A spin-6 Bose gas with collision energies 0, 1, 3, 3, 4, 6, 9: bounds for all particle numbers

N bosons of spin f = 6 share one spatial mode, so each has 13 states. With n_F the number of pairs of total spin F = 0, 2, 4, 6, 8, 10, 12,
H = n₂ + 3 n₄ + 3 n₆ + 4 n₈ + 6 n₁₀ + 9 n₁₂.
Bound the ground-state energy E_N for every N, and the energy per pair e = lim 2E_N/N².

After allowing for any numerical error, bounds are rounded outwards (lower ones down, upper ones up), and the certificate's constant and x_F terms down. Gaps and percentages come from the printed numbers.

The energy per pair is linear in the fractions x_F of pairs with each F, and any condensate bounds it from above. In one Zeeman state the x_F are squared Clebsch–Gordan coefficients, and the energies are about 9 for |6⟩, 7.565 for |5⟩, 6.553 for |4⟩, 5.938 for |3⟩, 5.678 for |2⟩, 5.260 for |1⟩ and 5.090 for |0⟩. The lowest has x = (1/13, 14/143, 252/2431, 400/3553, 350/2717, 15876/96577, 30492/96577). Among all superpositions of two Zeeman states, the following have the two lowest interior minima. The state √p |5⟩ + √(1 − p) |−4⟩ has at most (174/23) p² + 6.55313 (1 − p)² + 5.77427 p(1 − p), which is at most 4.9425 at p = 0.439. The state √p |4⟩ + √(1 − p) |−3⟩ has at most 6.55313 p² + 5.93770 (1 − p)² + 7.39483 p(1 − p), which is at most 4.9529 at p = 11/25. Varying all 13 amplitudes gives e ≤ 4.8822, with x ≈ (0.002, 0.150, 0.001, 0.107, 0.316, 0.223, 0.201).

For k = 1, …, 12, the rank-k multipole's square, N + 2 Σ R_k(F) n_F with the 6j symbol R_k(F) = 13{6 6 F; 6 6 k}, isn't negative. So G_k = Σ R_k(F) x_F ≥ −1/(N − 1), which tends to 0. Minimizing over the x_F under such conditions bounds e from below. Start from e ≥ 0 at x₀ = 1, and each time impose the violated one that gains most. Only the closest runners-up are named, and bounds come from the unrounded minima.
1. G₁ = (−42 x₀ − 39 x₂ − 32 x₄ − 21 x₆ − 6 x₈ + 13 x₁₀ + 36 x₁₂)/42 is −1 there. Imposing G₁ ≥ 0 gives e ≥ 4.5818, at x₀ = 13/55 and x₁₀ = 42/55. In its place, G₃ (which was −1.0) would give 2.0625, G₅ (which was −1.0) would give 1.3988 and G₁₁ (which was −1.0) would give 1.0000.
2. G₃ = (−308 x₀ − 184 x₂ + 19 x₄ + 140 x₆ + 58 x₈ − 132 x₁₀ + 121 x₁₂)/308 is −31/55 there. Imposing G₃ ≥ 0 gives e ≥ 4.6339, at x₈ = 275/399, x₁₀ = 134/437 and x₁₂ = 2/483. In its place, G₁₁ (which was −0.24) would give 4.6279, G₉ (which was −0.21) would give 4.6058 and G₂ (which was −0.036) would give 4.5933.
3. G₂ = (770 x₀ + 609 x₂ + 280 x₄ − 105 x₆ − 370 x₈ − 275 x₁₀ + 484 x₁₂)/770 is −0.438 there. Imposing G₂ ≥ 0 gives e ≥ 4.7312, at x₀ = 23/156, x₈ = 121/228, x₁₀ = 42/437 and x₁₂ = 135/598. In its place, G₆ (which was −0.10) would give 4.6955.
4. G₅ = (−5236 x₀ − 578 x₂ + 2320 x₄ − 903 x₆ − 930 x₈ + 1749 x₁₀ + 484 x₁₂)/5236 is −0.189 there. Imposing G₅ ≥ 0 gives e ≥ 4.8798, at x₂ ≈ 0.154, x₆ ≈ 0.102, x₈ ≈ 0.323, x₁₀ ≈ 0.220 and x₁₂ ≈ 0.201. In its place, G₁₁ (which was −0.13) would give 4.8298.
All 12 now hold. As Σ x_F = 1,
x₂ + 3 x₄ + 3 x₆ + 4 x₈ + 6 x₁₀ + 9 x₁₂ ≥ 4.87972 + 3.918 G₁ + 0.8254 G₃ + 0.5021 G₂ + 1.319 G₅ + 0.68058 x₀ + 0.28749 x₄,
so for every N, 4.87972 N(N − 1) − 6.5645 N ≤ 2E_N ≤ 4.8822 N(N − 1). This certificate is rounded. The unrounded one, which isn't printed, proves the stronger 4.8798.

Unrounded, the best condensate has, for k ≤ 8, G₁ ≈ 0, G₂ ≈ 0.0013, G₃ ≈ 0, G₄ ≈ 0.17, G₅ ≈ 0, G₆ ≈ 0.014, G₇ ≈ 0.13, G₈ ≈ 0.041. With its energy rounded up to 4.8822, the excess of 0.00248 over 4.87972 comes from the certificate's terms (multiplier times value in the unrounded state), led by 0.68058·0.00214 for x₀ (59%), 0.5021·0.00130 for G₂ (26%) and 0.28749·0.000884 for x₄ (10%). The other 5% is rounding.

Any q of the bosons have at least the q-particle ground energy, so that energy per pair also bounds e. It can be taken for the plain H, or after subtracting the best multiples of the G_k.
q | levels | e ≥, plain | e ≥, with G_k | gap | time
2 | 7 | 0.0000 | 4.8798 | 0.48% | 2 ms
3 | 25 | 2.9999 | 4.8798 | 0.48% | 0.1 s
4 | 86 | 3.2303 | 4.8798 | 0.48% | 0.5 s
6 | 676 | 3.8973 | 4.8798 | 0.48% | 1 s
Gaps are shares of 70/13 − 4.8822, the gain over the mean pair energy. So 4.8798 ≤ e ≤ 4.8822, with the lower bound from the unrounded certificate. With the energy capped at that upper bound, the linear program proves that the optimal condensate has x₀ ≤ 0.004 and a spin per boson, √(42 G₁), of at most 0.17.

At finite N, the bounds on E_N are:
N | ≥ (same certificate) | ≥ (linear program at this N) | ≤ (diagonalization) | ≤ (condensate)
4 | 16.1 | 18.5 | 19.4 | 29.3
5 | 32.3 | 34.8 | 37.9 | 48.9
6 | 53.5 | 55.7 | 58.5 | 73.3
8 | 110.3 | 112.7 | 117.7 | 136.8
9 | 146.1 | 148.7 | 155.6 | 175.8